Inner projections for two electrons on a ring

Two spin-polarized electrons on a ring have H = ½(p₁² + p₂²) + V, with V = 8/r along the chord r, for unit radius. For a radius of 8 bohr the energy is E/64 hartree. E is the lowest level with total angular momentum 1.

Bounds are rounded outwards (lower ones down, upper ones up). Gaps come from the printed numbers.

Write the state as f(r) times the free state with momenta 0 and 1. On f, H = 1/2 + K + V, and means ⟨…⟩ have the weight r²/(4 − r²)^(1/2) on [0, 2]. Here Krᵏ = ¼k(k + 2) rᵏ − k(k + 1) rᵏ⁻², so Kr = −2/r + (3/4)r and Kr² = −6 + 2r². Its levels are 0, 2, 6, 12, … ⟨Krᵏ⟩ = 0 and ⟨r⟩ = μ = (16/3)/π ≈ 1.697653 give ⟨r⁻¹⟩ = (3/8)μ, ⟨r²⟩ = 3, ⟨r³⟩ = (16/5)μ, ⟨r⁴⟩ = 10 and ⟨r⁵⟩ = (384/35)μ.

Schwarz's inequality gives V ≥ |g⟩⟨g|/⟨g²/V⟩ for any g. Choosing g = (K − ε)f makes this weaker repulsion solvable: it lifts as many of K's levels above ε as the quadratic form G = ⟨fg⟩ + ⟨g²/V⟩ has negative directions. Try f = 1 + 4r, with Kf = −8/r + 3r and 1/V = r/8:
⟨f²⟩ = ⟨1 + 8r + 16r²⟩ = 1 + 8μ + 48 = 49 + 8μ
⟨f Kf⟩ = ⟨−8/r − 32 + 3r + 12r²⟩ = −3μ − 32 + 3μ + 36 = 4
⟨rf²⟩ = ⟨r + 8r² + 16r³⟩ = μ + 24 + (256/5)μ = 24 + (261/5)μ
⟨rf Kf⟩ = ⟨−8 − 32r + 3r² + 12r³⟩ = −8 − 32μ + 9 + (192/5)μ = 1 + (32/5)μ
⟨r(Kf)²⟩ = ⟨64/r − 48r + 9r³⟩ = 24μ − 48μ + (144/5)μ = (24/5)μ.
So G ≈ 5.0186 − 65.547ε + 14.077ε², negative from 0.078 to 4.578. K's next level is 2, so this proves only E − 1/2 ≥ 2. This f has the exact cusp, so (K + V)f = 32 + 3r, with mean 4.64025 and variance 0.471. Temple's bound would need a mean below the free level 2.

At ε = 4.544, two levels must be lifted:
f = 1 + 0.42r − 0.53r²
g = −0.84/r − 1.364 − 1.59348r + 1.34832r²
⟨fg⟩ ≈ −0.4493
⟨g²/V⟩ ≈ 0.1740;
f = 1 − 1.2r + 7.7r²
g = 2.4/r − 50.744 + 4.5528r − 19.5888r²
⟨fg⟩ ≈ ⟨2.4/r − 53.624 + 83.9256r − 415.781r² + 58.56312r³ − 150.8338r⁴⟩ ≈ −2347.157
⟨g²/V⟩ ≈ ⟨0.72/r − 30.4464 + 324.6009r − 69.5101r² + 251.0945r³ − 22.29597r⁴ + 47.96514r⁵⟩ ≈ 2347.033.
G ≈ [[−0.2753, 0.00697], [0.00697, −0.124]] is negative definite, so E − 1/2 ≥ 4.544. Bazley's projection on 1, 2, 4, 8 and 16 of K's eigenfunctions gives 2.000, 4.54420, 4.544441, 4.544461 and 4.5444700.

Building f from the first n of 1, r, r², …, with Rayleigh–Ritz in the same, encloses E − 1/2. Gaps are relative to V's shift of this level, about 4.54.
n | lower | upper | gap | time
2 | 4.534 | 4.576 | 0.93% | 10 ms
3 | 4.54422 | 4.54491 | 0.015% | 10 ms
4 | 4.54447231 | 4.54447294 | 1.4×10⁻⁵% | 10 ms
6 | 4.54447268749 | 4.54447268751 | 4.4×10⁻¹⁰% | 20 ms
So 5.04447268749 ≤ E ≤ 5.04447268751.